Ising network of seven spins with a mode that stretches one bond and shortens another

With Pauli matrices X, Y, Z, and no cut-off on the quanta, whose energy is the unit,
H = h + a†a + gV(a + a†), g = 0.6,
h = 0.25(X₁ + X₂ + X₃ + X₄ + X₅ + X₆ + X₇) + 0.5(Z₁Z₂ + Z₂Z₃ + Z₃Z₄ + Z₃Z₅ + Z₄Z₅ + Z₄Z₇ + Z₅Z₆ + Z₆Z₇),
V = −Z₂Z₃ + Z₃Z₅.
Enclose the lowest energy E.

Bounds are rounded outwards (lower ones down, upper ones up). Gaps come from the printed numbers.

h has the lowest level −3.362. With |A|² = A†A, dropping |a + gV|² leaves h − 0.36V² ≥ −4.691, where
V² = 2 − 2Z₂Z₅.
The bound ignores the commutators
C = [h, V] = 0.5i(Y₂Z₃ + Z₂Y₃ − Y₃Z₅ − Z₃Y₅),
D = [V, C] = −X₂ − X₅ − 2X₃ + 2Z₂X₃Z₅,
C†C = 1 + 0.5(X₂X₃ − Y₂Y₅ − Z₂Z₅ + X₃X₅).

Eigenstates have ⟨[H, Va]⟩ = ⟨(C − V)a − gV²⟩ = 0. Adding cg times this and its adjoint turns the square into |a + g(1 − c)V − gcC|², and leaves h − g²[(1 + c²)V² − c(1 − c)D + c²C†C]. Its lowest level, a lower bound on E for any c, is at least −4.671 at c = 0.03, −4.662 at 0.05, −4.653 at 0.1, −4.663 at 0.15 and −4.690 at 0.2 (near the best of eleven values tried, 50 ms in all). For c = 0.1 the operator is
h − 0.3636V² + 0.0324D − 0.0036C†C = −0.7308 + 0.25(X₁ + X₄ + X₆ + X₇) + 0.2176(X₂ + X₅) + 0.1852X₃ + 0.5(Z₁Z₂ + Z₂Z₃ + Z₃Z₄ + Z₃Z₅ + Z₄Z₅ + Z₄Z₇ + Z₅Z₆ + Z₆Z₇) − 0.0018(X₂X₃ − Y₂Y₅ + X₃X₅) + 0.729Z₂Z₅ + 0.0648Z₂X₃Z₅.

The adiabatic bound works with the coordinate q = (a + a†)/2 instead. The zero-point energy of an oscillator of frequency κ gives a†a ≥ (1 − κ²)q² − (1 − κ)/2, and what is left can be minimized at each q. The lowest level of h + 1.2qV is concave in q, so it lies above its chords, and its slope is at most 2.4 in size. At q = −1.4, −1.2, …, 1.4 it is at least −6.538, −6.062, −5.587, −5.115, −4.645, −4.181, −3.73, −3.363, −3.331, −3.403, −3.736, −4.181, −4.644, −5.114, −5.587. With κ = 0.15 the worst piece is −3.206 + 2.38q + 0.9775q² − 0.425, at q ≈ −1.217, so E ≥ −5.080. A finer and wider grid gives −5.080 at κ = 0.15, and a coherent state at q = −1.2 gives E ≤ −4.621.

Ritz gives −4.022 with 1 quantum, −4.357 with 2, −4.587 with 4 and −4.62580 with 8. From below, E ≥ x if every 128×128 pivot Fₙ = h + n − x − (n + 1)g²VFₙ₊₁⁻¹V is positive, where a completed square shows Fₙ ≥ n/2 for large n. With that and Ritz at 21 quanta, E is in [−4.6259242, −4.6259241] (0.3 s). Relative to the shift from h's level (≈ 1.26) the gaps are 5.2% (square), 2.1% (commutator) and 36% (adiabatic).

uncertified means | h | V² | D | C†C
lowest level at c = 0 | −3.28 | 3.93 | 2.19 | 1.57
at c = 0.1 | −3.25 | 3.94 | 1.30 | 1.53
Ritz state, with ⟨a†a⟩ ≈ 1.4 | −3.22 | 3.96 | 0.61 | 1.51

As g varies, with the lower bounds on the left:
g | square | commutator (c) | adiabatic (κ) | E | coherent state
0.15 | −3.417 | −3.413 (0.15) | −3.590 (0.75) | [−3.405, −3.404] | −3.386
0.3 | −3.649 | −3.633 (0.15) | −3.951 (0.45) | [−3.611, −3.610] | −3.593
0.45 | −4.076 | −4.050 (0.1) | −4.438 (0.25) | [−4.020, −4.019] | −4.010
0.6 | −4.691 | −4.653 (0.1) | −5.080 (0.15) | [−4.626, −4.625] | −4.621
0.9 | −6.471 | −6.423 (0.05) | −6.886 (0.1) | [−6.405, −6.404] | −6.402
1.2 | −8.981 | −8.929 (0.03) | −9.405 (0.05) | [−8.916, −8.915] | −8.914